Temple and Schur bounds for Ni₄ as a centred triangle

All 4 sites are Ni²⁺ (s = 1). H = Σ J Sᵢ·Sⱼ over 6 bonds (model values, cm⁻¹):
J = 10 on 1–3
J = 8 on 1–2, 1–4
J = −8 on 2–3, 2–4, 3–4
Bound E(S), the lowest energy of total spin S, and find the ground state's spin.

Bounds are rounded outwards (lower ones down, upper ones up), and the squared elements w and the terms of Schur's sum are rounded up. Errors and differences come from the printed numbers.

With S(…) summing spins, H is H₀ = −8 S₂·S₄ − 8 S(2,4)·S₃ + 8 S₁·S(2,3,4) plus V = 2 S₁·S₃. If S(2,4) and S(2,3,4) have spins a and b, H₀ has Kambe's levels ε = −8 b(b+1) + 4 S(S+1) + 16. Also 2 S₁·S₃ ≥ −2×1×(1 + 1) = −4.

By Weyl, a sector's nth level is at least its nth ε − 4; ρ is this bound for n = 2. Its first Kambe state has ⟨H⟩ = η ≥ E, where each bond of V adds J × projection factors × the dot product of the groups it joins. V's squared elements w to other states follow from 6j symbols, and only nonzero ones are listed. Temple gives E ≥ η − Σw/(ρ − η) if η < ρ. The Schur complement gives E ≥ L if L < ρ and Σ w/(ε − 4 − L) ≤ η − L.

S = 2, 6 multiplets: (a, b) = (2, 3) at ε = −56, (1, 2) at −8, (2, 2) at −8, (0, 1) at 24, …
  η = −56 + 2×(1/3)×(−4) = −176/3, between −58.66667 and −58.66666, and ρ = −12.
  To (2, 2) at −8: w = 2²×28/45 < 2.489
  Temple: E ≥ −58.66667 − 2.489/46.66666 ≥ −58.7201.
  Schur: L = −58.72 works, as 2.489/46.72 ≤ 0.05328 ≤ 0.05333.

S = 3, 3 multiplets: (a, b) = (2, 3) at ε = −32, (1, 2) at 16, (2, 2) at 16.
  η = −32 + 2×(1/3)×(−1) = −98/3, between −32.66667 and −32.66666, and ρ = 12.
  To (2, 2) at 16: w = 2²×8/9 < 3.556
  Temple: E ≥ −32.66667 − 3.556/44.66666 ≥ −32.7463.
  Schur: L = −32.7462 works, as 3.556/44.7462 ≤ 0.07948 ≤ 0.07953.

Diagonalization certifies −58.716132 ≤ E(2) ≤ −58.716131. Errors from that upper end, relative to η − E ≈ −58.66666 + 58.716131 = 0.049471, with Schur and Ritz keeping the lowest Kambe states exactly:
  Weyl: ≥ −60 (2595%)
  Temple: ≥ −58.7201 (8.0%)
  1 state: ≥ −58.72 (7.8%), ≤ −58.66666 (100%)
  3 states: ≥ −58.716134 (<0.01%), ≤ −58.716066 (0.13%)

For other spins Weyl gives E(1) ≥ −28 from (1, 2), E(0) ≥ −4 from (0, 1), E(4) ≥ −4 from (2, 3). So S = 2 is lowest, by between −32.7462 + 58.716131 = 25.969931 and −32.66666 + 58.716132 = 26.049472 cm⁻¹.